Closed-walk bounds for the Γ-matrix Kitaev model on a five-coordinated tetragonal net, K = (1, 1, 1)

Spins 3/2, each with five anticommuting Hermitian matrices Γ that square to 1, sit on an infinite five-coordinated tetragonal net. Its 3D cell has four sites (A1 to A4), and A1(0,0,1) is A1 shifted by (0,0,1) cells. Each cell's ten bonds form three symmetry classes:
class 1, K₁ = 1: A1–A1(0,0,1), A2–A2(0,0,1), A3–A3(0,0,1), A4–A4(0,0,1) (making chains)
class 2, K₂ = 1: A1–A4, A2–A3(0,−1,−1) (making dimers)
class 3, K₃ = 1: A1–A2, A1–A3, A2–A4(1,0,−1), A3–A4(1,0,1) (making chains)
A site uses a different Γ for each of its bonds in H = Σ K ΓᵢΓⱼ. Bound the ground-state energy per site, e, without assuming a flux sector.

Bounds are rounded outwards (lower ones down, upper ones up), and any percentage after “over” down. Gaps come from the printed bounds.

Kitaev's mapping turns H into free Majorana fermions with conserved bond signs uᵢⱼ = −uⱼᵢ = ±1. For the best signs, e = −⟨|ε|⟩/2, averaged over the eigenvalues ε of Mᵢⱼ = iKuᵢⱼ. Row sums show |ε| ≤ 5. The moments μₙ = ⟨εⁿ⟩ count closed walks, and odd loops cancel against their reverses. Let w₁, w₂ be the mean product of iu around these loops, from −1 (π flux) to 1:
w₁: A1–A2–A2(0,0,1)–A1(0,0,1), four squares a cell
w₂: A1–A4–A4(0,0,1)–A1(0,0,1), two squares a cell
With ΣK² = 5 at A1,
  μ₂ = 5
  μ₄ = 45 + 8w₁ + 4w₂
  μ₆ = 485 + 192w₁ + 96w₂ + 84v
where −1 ≤ v ≤ 1 averages the 28 further loops a cell that 6 steps can trace.

Cauchy–Schwarz gives e ≥ −√μ₂/2 ≥ −1.1181. An even polynomial that touches t = |ε| from above at 2 and 3 uses more:
  1116 + 583t² − 32t⁴ + t⁶ − 1500t = (t − 2)²(t − 3)²(31 + 10t + t²) ≥ 0.
Averaging gives 1500⟨|ε|⟩ ≤ 3076 − 64w₁ − 32w₂ + 84v, which is at most 3256, at w₁ = −1, w₂ = −1 and v = 1. So e ≥ −407/375 > −1.0854.

For a trial sector, take u = 1 along each bond as listed, but −1 on A1–A1(0,0,1), A2(0,0,1)–A2(0,0,2), A3(0,0,1)–A3(0,0,2) and A4(0,0,1)–A4(0,0,2), repeated by (1,0,0), (0,1,0) and (0,0,2). Then w₁ = −1 and w₂ = −1, and this sector has μ₄ = 33 and μ₆ = 257. Hölder's inequality gives e ≤ −√(μ₂³/μ₄)/2 ≤ −0.9731, and polynomials under |ε| of degree 8 and 32 give −1.0437 and −1.0676. An uncertified band sum is −1.0678.

Any even polynomial above |ε| on [0, 5] bounds e from below once every loop is given its worst flux. A linear program picks one of each degree, and Sturm's theorem checks it. The last two columns describe the uncertified optimum, and like the gap they use the loop relations.
degree | loop types | e ≥ | with loop relations | relative gap to −1.0676 | touches at t | w₁, w₂
2 | 0 | −1.1181 | −1.1181 | 4.7% | 2.2 | –
4 | 2 | −1.1004 | −1.1004 | 3.1% | 2.1, 5.0 | −1, −1
6 | 9 | −1.0845 | −1.0755 | 0.74% | 1.7, 2.9 | −1, −1
8 | 39 | −1.0845 | −1.0738 | 0.58% | 1.6, 2.9, 5.0 | −1, −1
10 | 251 | −1.0845 | −1.0700 | 0.22% | 1.4, 2.5, 3.4 | −0.99, −0.99
The 10186 loop relations at degree 10 are among the linear inequalities that follow when two loops' signs fix that of a third.

The best lower bound is the table's entry for degree 10 with loop relations, from a separate polynomial that isn't printed. So −1.0700 ≤ e ≤ −1.0676. At degree 10 with the loop relations, w₁ ≥ −0.91 would force e ≥ −1.0672, so over 95% of those squares have π flux; and w₂ ≥ −0.88 would force e ≥ −1.0673, so over 94% of those squares have π flux.